A trapped electron with 20 nuclei, in a field

An electron spin 1/2 has H = 70 Sᶻ + Σ A S·I (model values, MHz) with 6 × ²³Na (I = 3/2, A = 4), 6 × ³⁵Cl (I = 3/2, A = 3) and 8 × ¹⁹F (I = 1/2, A = 1). Bound the lowest energy E at M = Sᶻ + Σ Iᶻ = −31/2, −1/2 and 13/2.

Bounds are rounded outwards (lower ones down, upper ones up), and the pieces' minima and the coefficients in Hψ/ψ are rounded down. Gains and percentages come from the printed bounds.

A star of bonds has no sign problem, so by Perron–Frobenius each group's total spin K is maximal in the lowest state, K = (9, 9, 4). Give each a piece A S·K + βSᶻ − μm, with m = Sᶻ + Kᶻ. These sum to H − μM if Σβ = 70 + 2μ, and then E ≥ μM + the sum of their minima. Their lower Breit–Rabi levels are −A/4 − μm − ½√(A²(K+½)² + 2Aβm + β²), or AK/2 ± β/2 − μm in the stretched states m = ±(K+½). With μ = 0, β = (35, 27, 8) gives E ≥ −36.529 − 27.761 − 6.172 = −70.462 at every M.

Barta's bound is E ≥ min Hψ/ψ for any ψ > 0, with the off-diagonal elements made negative. View a group as 2K qubits with n up, and take ψ = Π zⁿ. To the diagonal energy, flip-flops add −Σ|A|z(2K − n)/2 with the electron up, and −Σ|A|n/(2z) with it down.

M = −31/2. The basis state Sᶻ = −1/2, Kᶻ = (−2, −9, −4) gives E ≤ −(70 − 4×2 − 3×9 − 1×4)/2 = −15.5. With μ = −2 the minima are:
  A = 4, β = 34.7, at m = −11/2: −1 − 11 − ½√(38² − 1526.8 + 34.7²) ≥ −28.743
  A = 3, β = 28, at m = −13/2: −0.75 − 13 − ½√(28.5² − 1092 + 28²) ≥ −24.978
  A = 1, β = 3.3, at m = −7/2: −0.25 − 7 − ½√(4.5² − 23.1 + 3.3²) ≥ −8.668
So E ≥ −28.743 − 24.978 − 8.668 + 31 = −31.389. With z = (0.734, 0.465, 0.118), Hψ/ψ is at least:
  electron up, Σn = 6: −37.951 + 3.468n₁ + 2.197n₂ + 0.559n₃, least at (0, 0, 6): −34.597
  electron down, Σn = 7: −1.5 − 4.725n₁ − 4.726n₂ − 4.738n₃, least at (0, 0, 7): −34.666
So E ≥ −34.666 by Barta. Diagonalizing 64 states certifies [−29.8115, −29.8114], with ⟨Kᶻ⟩ ≈ (−4.83, −6.54, −3.90).

M = −1/2. The basis state Sᶻ = −1/2, Kᶻ = (9, −5, −4) gives E ≤ −(70 + 4×9 − 3×5 − 1×4)/2 = −43.5. With μ = −1.1 the minima are:
  A = 4, β = 30.8, at m = 7/2: −1 + 3.85 − ½√(38² + 862.4 + 30.8²) ≥ −25.677
  A = 3, β = 31, at m = 1/2: −0.75 + 0.55 − ½√(28.5² + 93 + 31²) ≥ −21.801
  A = 1, β = 6, at m = −7/2: −0.25 − 3.85 − ½√(4.5² − 42 + 6²) ≥ −5.988
So E ≥ −25.677 − 21.801 − 5.988 + 0.55 = −52.916. With z = (2.08, 1.86, 1), Hψ/ψ is at least:
  electron up, Σn = 21: −127.6 + 6.16n₁ + 4.29n₂ + n₃, least at (0, 13, 8): −63.83
  electron down, Σn = 22: −1.5 − 2.962n₁ − 2.307n₂ − n₃, least at (18, 4, 0): −64.044
So E ≥ −64.044 by Barta. Diagonalizing 301 states certifies [−51.7793, −51.7792], with ⟨Kᶻ⟩ ≈ (3.14, 0.45, −3.70).

M = 13/2. The basis state Sᶻ = −1/2, Kᶻ = (9, 2, −4) gives E ≤ −(70 + 4×9 + 3×2 − 1×4)/2 = −54. With μ = −1 the minima are:
  A = 4, β = 29, at m = 9/2: −1 + 4.5 − ½√(38² + 1044 + 29²) ≥ −25.349
  A = 3, β = 32, at m = 5/2: −0.75 + 2.5 − ½√(28.5² + 480 + 32²) ≥ −22.314
  A = 1, β = 7, at m = −9/2 (stretched): 2 − 3.5 − 4.5 ≥ −6.000
So E ≥ −25.349 − 22.314 − 6.000 − 6.5 = −60.163. With z = (3.28, 4.71, 1), Hψ/ψ is at least:
  electron up, Σn = 28: −247.75 + 8.56n₁ + 8.565n₂ + n₃, least at (18, 2, 8): −68.54
  electron down, Σn = 29: −1.5 − 2.61n₁ − 1.819n₂ − n₃, least at (18, 11, 0): −68.489
So E ≥ −68.54 by Barta. Diagonalizing 225 states certifies [−59.0839, −59.0838], with ⟨Kᶻ⟩ ≈ (6.19, 4.43, −3.68).

Each bound's distance from the upper end of E's enclosure, relative to that end's gain below the basis state. The last two bounds optimize a log ψ that is quadratic in the n's:
M | gain | pieces | Barta | quadratic, lower | quadratic, upper
−31/2 | 14.3114 | 11% | 34% | −29.8151 (0.026%) | −29.8114 (<0.01%)
−1/2 | 8.2792 | 14% | 148% | −51.848 (0.83%) | −51.7791 (<0.01%)
13/2 | 5.0838 | 21% | 186% | −59.32 (4.6%) | −59.0832 (0.012%)